Ranking 5 shapes of H₅⁴⁺

Shape I: Sites 1–5 are fixed at (0,1,1), (1,0,1), (2,1,1), (3,1,0) and (3,2,1), in units of 2.2/√2.
Shape II: Sites 1–5 are fixed at (0,2,1), (1,1,0), (1,1,2), (2,0,1) and (2,2,3), in units of 2.2/√3.
Shape III: Sites 1–5 are fixed in the xy plane at (0,0), (0,2), (1,1), (3,1) and (5,1), with x in units of 1.1 and y in units of 1.1√3.
Shape IV: Sites 1–5 are fixed at (0,0,0), (0,1,1), (1,1,0), (2,1,1) and (3,2,1), in units of 2.2/√2.
Shape V: Sites 1–5 are fixed at (0,2,1), (1,1,0), (2,0,1), (3,1,0) and (4,2,1), in units of 2.2/√3.
Each site holds a proton. An electron in ℝ³ has H = −½Δ − Σ Zᵢ/rᵢ in atomic units, Zᵢ being the 5 charges and rᵢ its distances to them. How do I, II, III, IV and V rank by the ground energy E, and by E + U with the nuclear repulsion U?

Bounds are rounded outwards (lower ones down, upper ones up). Differences and the percentage come from the printed bounds.

First, each one's point group, its repulsion, and the upper bound from an atomic orbital exp(−Zᵢrᵢ) on the best site:
I (C₁): U = 5/2.2 + 1/√9.68 + 1/√14.52 + 1/4.4 + 2/√24.2 is in [3.490401, 3.490402]. Site 3 feels the potential 3/2.2 + 1/3.11 ≈ 1.69, and gives E ≤ −2.12.
II (Cs): U = 5/2.2 + 1/√(19.36/3) + 3/√(38.72/3) + 1/√(53.24/3) is in [3.738807, 3.738808]. Site 3 feels the potential 3/2.2 + 1/2.54 ≈ 1.76, and gives E ≤ −2.19.
III (C₂v): U = 4/2.2 + 3/√14.52 + 1/4.4 + 2/√33.88 is in [3.176354, 3.176355]. Site 3 feels the potential 3/2.2 + 1/4.4 ≈ 1.59, and gives E ≤ −2.03.
IV (C₁): U = 5/2.2 + 1/√9.68 + 2/√14.52 + 1/√24.2 + 1/√33.88 is in [3.494084, 3.494085]. Site 3 feels the potential 3/2.2 + 1/3.81 ≈ 1.63, and gives E ≤ −2.07.
V (Cs): U = 4/2.2 + 1/√(19.36/3) + 2/√(38.72/3) + 2/√(53.24/3) + 1/√(77.44/3) is in [3.440113, 3.440114]. Site 2 feels the potential 2/2.2 + 1/2.54 + 1/4.21 ≈ 1.54, and gives E ≤ −1.99.

By Lieb's monotonicity theorem, E can't fall if none of the 10 distances shrinks.
E(II) ≤ E(III): sending II's sites 1–5 to III's 1, 5, 3, 4, 2 stretches R₁₂ from 2.2 to 5.82, R₁₄ from 3.59 to 3.81, R₁₅ from 3.59 to 3.81, R₂₃ from 2.54 to 4.4, R₂₅ from 4.21 to 5.82 and R₄₅ from 3.59 to 3.81.
E(II) ≤ E(V): sending II's sites 1–5 to V's 1, 2, 4, 3, 5 stretches R₁₃ from 2.2 to 4.21 and R₁₅ from 3.59 to 5.08.
E(IV) ≤ E(III): going from one to the other stretches R₁₂ from 2.2 to 3.81, R₂₄ from 3.11 to 3.81, R₂₅ from 4.92 to 5.82 and R₃₅ from 3.81 to 4.4.

Write E = −k²/2. Relative to −½Δ + k²/2, each k/rᵢ has the eigenvalue 1/n on the nth shell of Sturmians (hydrogen orbitals with exponent k) about its site. Raising these to 1/(N+1) past shell N can only strengthen the attraction, and dropping them only weaken it, so finite matrices enclose E (Birman–Schwinger). The table has these enclosures, and how many of the 10 pairs they order.
N | I | II | III | IV | V | by E | by E+U | time
2 | [−2.89, −1.44] | [−2.91, −1.56] | [−2.85, −1.31] | [−2.89, −1.48] | [−2.87, −1.43] | 0 | 0 | 0.1 s
4 | [−2.31, −2.05] | [−2.42, −2.25] | [−2.21, −1.89] | [−2.34, −2.05] | [−2.30, −2.04] | 1 | 1 | 0.2 s
6 | [−2.256, −2.205] | [−2.386, −2.352] | [−2.142, −2.066] | [−2.271, −2.205] | [−2.245, −2.197] | 7 | 7 | 0.5 s
9 | [−2.245, −2.230] | [−2.377, −2.366] | [−2.127, −2.108] | [−2.258, −2.243] | [−2.234, −2.219] | 8 | 9 | 4.8 s

N = 9 leaves open I/IV, I/V in E, and I/IV in E + U. The ground state is invariant under its point group, and the same shells give a floor ρ under the second invariant level. So an invariant Gaussian trial function with variance σ² has Temple's E ≥ ⟨H⟩ − σ²/(ρ − ⟨H⟩).
I: 565 functions (21 s) give E ≤ ⟨H⟩ ≤ −2.239250 and σ² ≤ 4.04×10⁻⁵; with ρ = −1.94, E(I) ≥ −2.239250 − 4.04×10⁻⁵/0.29925 ≥ −2.23939.
IV: 565 functions (21 s) give E ≤ ⟨H⟩ ≤ −2.252590 and σ² ≤ 3.88×10⁻⁵; with ρ = −1.93, E(IV) ≥ −2.252590 − 3.88×10⁻⁵/0.32259 ≥ −2.25272.
V: 308 functions (16 s) give E ≤ ⟨H⟩ ≤ −2.2283820 and σ² ≤ 3.76×10⁻⁵; with ρ = −1.71, E(V) ≥ −2.2283820 − 3.76×10⁻⁵/0.518382 ≥ −2.228455.

With the best bounds above, the differences in E are IV − II in [0.113, 0.125], I − IV in [0.01320, 0.01347], V − I in [0.01079, 0.01101] and III − V in [0.101, 0.121]. So II < IV < I < V < III. The widest enclosure is 7.9% of the least difference between II and III, 0.239. The single orbitals wrongly put I below IV and III below V. The differences in E + U are V − III in [0.143, 0.163], IV − V in [0.02963, 0.02984], I − IV in [0.00951, 0.00979] and II − I in [0.110, 0.122]. So III < V < IV < I < II. IV beats I although its nuclei repel more.